Temple's bound for an electron and 8 charges in a centred pentagonal bipyramid

Centre 1 (charge 1) is at (0,0,0); centres 2–6 (charge −0.1) are at height z = 0, 2 from the z axis, at azimuths 0°, 72°, …, 288°; centre 7 (charge −0.1) is at (0,0,2); centre 8 (charge −0.1) is at (0,0,−2). They are held fixed. An electron in ℝ³, at distances r₁, …, r₈ from them, has H = −½Δ − 1/r₁ + 0.1/r₂ + … + 0.1/r₈ in atomic units. We enclose its ground energy E from a trial function's mean ⟨H⟩ and variance σ².

Bounds are rounded outwards (lower ones down, upper ones up), and gaps come from the printed numbers. Each basis's ⟨H⟩ and Eckart's numerator are rounded up, and ρ and Eckart's denominator down.

The point group D₅h makes the sites within {2–6} and {7,8} equivalent. The distances, which the sums use unrounded, are
site | to 1 | to 2 | to 3 | to 4 | to 5 | to 6 | to 7 | to 8 | others' charge/distance, summed | ⟨H⟩ in its 1s orbital
1 | 0 | 2 | 2 | 2 | 2 | 2 | 2 | 2 | −0.350 | −0.169
2 | 2 | 0 | 2.35 | 3.80 | 3.80 | 2.35 | 2.83 | 2.83 | 0.292 | –
7 | 2 | 2.83 | 2.83 | 2.83 | 2.83 | 2.83 | 0 | 4 | 0.298 | –

The ground state has no node, so the group leaves it unchanged, and all trial functions below are invariant too. If ρ is at most the next level of that symmetry, then ⟨(H−E)(H−ρ)⟩ ≥ 0, so E ≥ ⟨H⟩ − σ²/(ρ − ⟨H⟩) once ⟨H⟩ < ρ. Birman–Schwinger with N Sturmian shells on each of the 8 sites and a bounded tail certifies these floors under the first three such levels:
N | lowest | second | third | time
2 | −0.258 | −0.0556 | −0.0556 | 30 ms
4 | −0.206 | −0.0241 | −0.0201 | 30 ms
6 | −0.190 | −0.0213 | −0.0103 | 40 ms
8 | −0.184 | −0.0201 | −0.00788 | 80 ms
12 | −0.179 | −0.0191 | −0.00730 | 0.3 s
15 | −0.1773 | −0.01877 | −0.007110 | 1.2 s
So take ρ = −0.0188.

As a first trial function u, add up
9e^(−0.03r₁²) + 15e^(−0.15r₁²) + 20e^(−r₁²);
−e^(−0.03rᵢ²) − e^(−0.15rᵢ²) for i = 2–6;
−e^(−0.03rᵢ²) − e^(−0.15rᵢ²) for i = 7,8.
With T = −½Δ and V = T − H, normalized u has ⟨T⟩ = 0.281, ⟨V⟩ = 0.441, ‖Tu‖² = 0.329, 2⟨Tu,Vu⟩ = 0.802 and ⟨V²⟩ = 0.677. So ⟨H⟩ is in [−0.160, −0.159] and σ² = ‖Hu‖² − ⟨H⟩² ≈ 0.329 − 0.802 + 0.677 − 0.025, from unrounded integrals, is at most 0.179, which gives E ≥ −0.160 − 0.179/0.1402 ≥ −1.44.

Now give each site Gaussians with exponents 0.008×2.5ʲ, j = 0–31 for s, 1–10 for p, 1–6 for d and 2–4 for f, and keep their combinations of that symmetry; the interval integrals take 11 s. Temple uses the Ritz vector, and Lehmann's bound is Temple's maximized over the basis, which grows in j or in angular momentum, whichever gives the smaller σ². The split is the percentage of σ² within 0.2 of a site, from 0.2 to 2, and beyond 2 (uncertified).
basis | size | ⟨H⟩ | σ² ≤ | split | Temple | Lehmann | its gap/(−E)
s, j≤3 | 12 | −0.1041 | 0.131 | 41/56/3 | −1.640 | −0.215 | 63%
sp, j≤3 | 18 | −0.1131 | 0.153 | 45/52/3 | −1.736 | −0.213 | 57%
spd, j≤3 | 30 | −0.1224 | 0.173 | 48/49/3 | −1.793 | −0.213 | 52%
spdf, j≤3 | 36 | −0.1254 | 0.179 | 49/48/3 | −1.805 | −0.211 | 49%
spdf, j≤6 | 66 | −0.1708 | 0.207 | 86/14/<1 | −1.533 | −0.209 | 22%
spdf, j≤10 | 86 | −0.1752 | 0.0513 | 99/1/<1 | −0.504 | −0.206 | 18%
spdf, j≤15 | 101 | −0.1752 | 0.00552 | 100/<1/<1 | −0.211 | −0.192 | 9.6%
spdf, j≤20 | 116 | −0.17526 | 0.000562 | 100/<1/<1 | −0.1789 | −0.1785 | 1.8%
spdf, j≤25 | 131 | −0.175261 | 5.90×10⁻⁵ | 97/3/<1 | −0.17564 | −0.17563 | 0.21%
spdf, j≤31 | 149 | −0.1752613 | 5.67×10⁻⁶ | 71/27/2 | −0.175298 | −0.175294 | 0.019%
In the last row Temple's bound is 5.67×10⁻⁶/0.156 ≈ 3.6×10⁻⁵ under ⟨H⟩, and beats the Sturmian floor −0.1773.

Raising the top exponent from 7.1×10⁷ to 1.7×10¹⁰ divides σ² by 10 and lifts Temple's bound by 0.00034, while the unrounded ⟨H⟩ moves by less than 10⁻⁹. A missing cusp costs variance in proportion to (charge × ψ)² at the site. The best ψ has |ψ| = 0.52 at {1}, |ψ| = 0.071 at {2–6} and |ψ| = 0.072 at {7,8}, which, counting every site, predicts shares of 100%, <1% and <1%; within 0.2 of the sites, the row spdf, j≤15 has 100%, <1% and <1%. In the row spdf, j≤3, Lehmann's vector cuts Temple's error, measured from −0.1752613, 46-fold although only 4% of it is the wanted state; 96% is the last row's second Ritz state, at −0.0180.

Leaving out some of the 149 functions moves the two unrounded bounds as follows:
left out | ⟨H⟩ rises by | Lehmann falls by
j>10 | 2.6×10⁻⁵ | 0.030
exponents up to 0.02 | 3.0×10⁻⁷ | 2.2×10⁻⁷
p | 4.2×10⁻⁶ | 0.00025
d | 4.4×10⁻⁷ | 2.7×10⁻⁵
f | <10⁻⁸ | 3.9×10⁻⁷
those on {1} | 0.014 | 0.046
those on {2–6} | 7.9×10⁻⁵ | 0.0050
those on {7,8} | 1.9×10⁻⁵ | 0.0018

With ρ = −0.0556 from N = 2, Temple's last gap would be 4.7×10⁻⁵ in place of 3.6×10⁻⁵. Lehmann's method with two levels under ρ = −0.00711 gives E ≥ −0.175292. Its floor for the second level of this symmetry, with the second Ritz value, puts that level in [−0.01827, −0.01795], which is [0.15699, 0.15735] above E. By Eckart's inequality, at most (⟨H⟩ − E)/(ρ − E) ≤ 3.1×10⁻⁵/0.156 ≤ 0.00020 of the last Ritz vector's squared norm lies outside the true state. Altogether −0.175292 ≤ E ≤ −0.1752613.